Building the Kantorovich potential of five electrons on 11 sites of a kagome lattice

A finite lattice model has five electrons, at most one per site. Along two unit vectors at 60°, the sites are A (1,0), B (2,0), C (2,1), D (2,2), E (0,3), F (2,3), G (0,4), H (1,4), J (2,4), K (0,5), L (2,5):

  A B
     C
      D
   E   F
    G H J
     K   L

The softened Coulomb pair energy 300/√(r² + 4) is rounded to w = 134, 113, 106, 90, 83, 75, 73, 67, 63, 60, 56, 51 at squared distances r² = 1, 3, 4, 7, 9, 12, 13, 16, 19, 21, 25, 31. The mean occupations are ρ = A 0.6, B 0.6, C 0.3, D 0.2, E 0.2, F 0.6, G 0.6, H 0.6, J 0.6, K 0.5, L 0.2. A plan is a mixture of configurations (lists of occupied sites) with these means, and V is the least mean repulsion of any plan. No quantum state with these occupations has less.

The pair energies are
    B   C   D   E   F   G   H   J   K   L
A 134 113  90  90  73  73  67  60  60  51
B     134 106  90  83  75  73  67  63  56
C         134 106 106  90  90  83  75  67
D             113 134 106 113 106  90  83
E                 106 134 113  90 106  75
F                     113 134 134 106 106
G                         134 106 134  90
H                             134 134 113
J                                 113 134
K                                     106

Given any potential u on the sites, call a configuration's repulsion minus its sum of u its net energy. If c is the lowest of the 462 net energies, averaging gives V ≥ c + Σ u_i ρ_i. Start from the Fermi–Amaldi potential, 4/5 of Σ_{j≠i} w_ij ρ_j, rounded: u = A 283, B 305, C 375, D 414, E 397, F 381, G 368, H 390, J 358, K 359, L 348. The lowest is CDEKL, with c = 955 − 375 − 414 − 397 − 359 − 348 = −938, so V ≥ −938 + 1774.8 = 836.8.

If every lowest configuration has at most k electrons in a set S, but ρ(S) > k, raising u on S by δ gains δ(ρ(S) − k), until a fuller configuration ties. Each step scans many sets for an S with a large gain. It lists the configurations that are lowest, then one that ties with them soonest and its present net energy. A site written twice counts double, and is raised by 2δ.
1. S = FGHJK has ρ = 2.9 but gets 1 from CDEKL. CEFKL has 2 there, at 959 − 375 − 397 − 381 − 359 − 348 = −901, so δ = 37. Now u = (283, 305, 375, 414, 397, 418, 405, 427, 395, 396, 348), c = −975, V ≥ 907.1.
2. S = FGHJ has ρ = 2.4 but gets at most 1 from CDEKL, CEFKL. ADGHL has 2 there, at 920 − 283 − 414 − 405 − 427 − 348 = −957, so δ = 18. Now u = (283, 305, 375, 414, 397, 436, 423, 445, 413, 396, 348), c = −993, V ≥ 932.3.
3. S = AB has ρ = 1.2 but gets at most 1 from ADGHL, CEFKL. ABGHJ has 2 there, at 923 − 283 − 305 − 423 − 445 − 413 = −946, so δ = 47. Now u = (330, 352, 375, 414, 397, 436, 423, 445, 413, 396, 348), c = −1040, V ≥ 941.7.
4. S = CFHK has ρ = 2 but gets 1 from ABGHJ, ADGHL. ABFHK has 3 there, at 927 − 330 − 352 − 436 − 445 − 396 = −1032, so δ = 8/2 = 4. Now u = (330, 352, 379, 414, 397, 440, 423, 449, 413, 400, 348), c = −1044, V ≥ 945.7.
5. S = BCDFGHJKL has ρ = 4.2 but gets 4 from ABFHK, ABGHJ, ACGHJ, ADGHL, BEFJK. BDGHL has 5 there, at 949 − 352 − 414 − 423 − 449 − 348 = −1037, so δ = 7. Now u = (330, 359, 386, 421, 397, 447, 430, 456, 420, 407, 355), c = −1072, V ≥ 947.1.
6. S = FG has ρ = 1.2 but gets 1 from ABFHK, ABGHJ, ACGHJ, ADGHL, BDGHL, BEFJK. BFGHL has 2 there, at 977 − 359 − 447 − 430 − 456 − 355 = −1070, so δ = 2. Now u = (330, 359, 386, 421, 397, 449, 432, 456, 420, 407, 355), c = −1074, V ≥ 947.5.
7. S = CDF has ρ = 1.1 but gets at most 1 from ABFHK, ABGHJ, ACGHJ, ADGHL, BDGHL, BEFJK, BFGHL. ACFGL has 2 there, at 882 − 330 − 386 − 449 − 432 − 355 = −1070, so δ = 4. Now u = (330, 359, 390, 425, 397, 453, 432, 456, 420, 407, 355), c = −1078, V ≥ 947.9.
8. S = ABDFGJ has ρ = 3.2 but gets at most 3 from ABFHK, ACFGL, ACFHK, ACGHJ, ADGHL, BDGHL, BEFJK, BFGHL. ABFGJ has 5 there, at 918 − 330 − 359 − 453 − 432 − 420 = −1076, so δ = 2/2 = 1. Now u = (331, 360, 390, 426, 397, 454, 433, 456, 421, 407, 355), c = −1081, V ≥ 948.1.
9. S = CDDFFHJ has ρ = 3.1 but gets 3 from ABFGJ, ABFHK, ACFGL, ACGHJ, ADGHL, BDGHL, BDGJK, BEFJK, BFGHL, BFGJK. ACFHK has 4 there, at 958 − 331 − 390 − 454 − 456 − 407 = −1080, so δ = 1. Now u = (331, 360, 391, 428, 397, 456, 433, 457, 422, 407, 355), c = −1084, V ≥ 948.2.

The lowest configurations can now be mixed into ρ, and such a plan attains the bound:
probability | configuration | repulsion | sum of u
0.3 | ACGHJ | 113 + 73 + 67 + 60 + 90 + 90 + 83 + 134 + 106 + 134 = 950 | 2034
0.2 | ABFHK | 134 + 73 + 67 + 60 + 83 + 73 + 63 + 134 + 106 + 134 = 927 | 2011
0.2 | BEFJK | 90 + 83 + 67 + 63 + 106 + 90 + 106 + 134 + 106 + 113 = 958 | 2042
0.1 | ADFGL | 90 + 73 + 73 + 51 + 134 + 106 + 83 + 113 + 106 + 90 = 919 | 2003
0.1 | BDGHL | 106 + 75 + 73 + 56 + 106 + 113 + 83 + 134 + 90 + 113 = 949 | 2033
0.1 | BFGJK | 83 + 75 + 67 + 63 + 113 + 134 + 106 + 106 + 134 + 113 = 994 | 2078
Hence V = 0.3·950 + 0.2·927 + 0.2·958 + 0.1·919 + 0.1·949 + 0.1·994 = 948.2, which is 161.35 below the mean field, Σ_{i<j} w_ij ρ_i ρ_j = 1109.55. Relative to that 161.35, the gap was 69% initially, 9.9% after step 2, 0.68% after step 5, 0.19% after step 7 and 0.062% after step 8.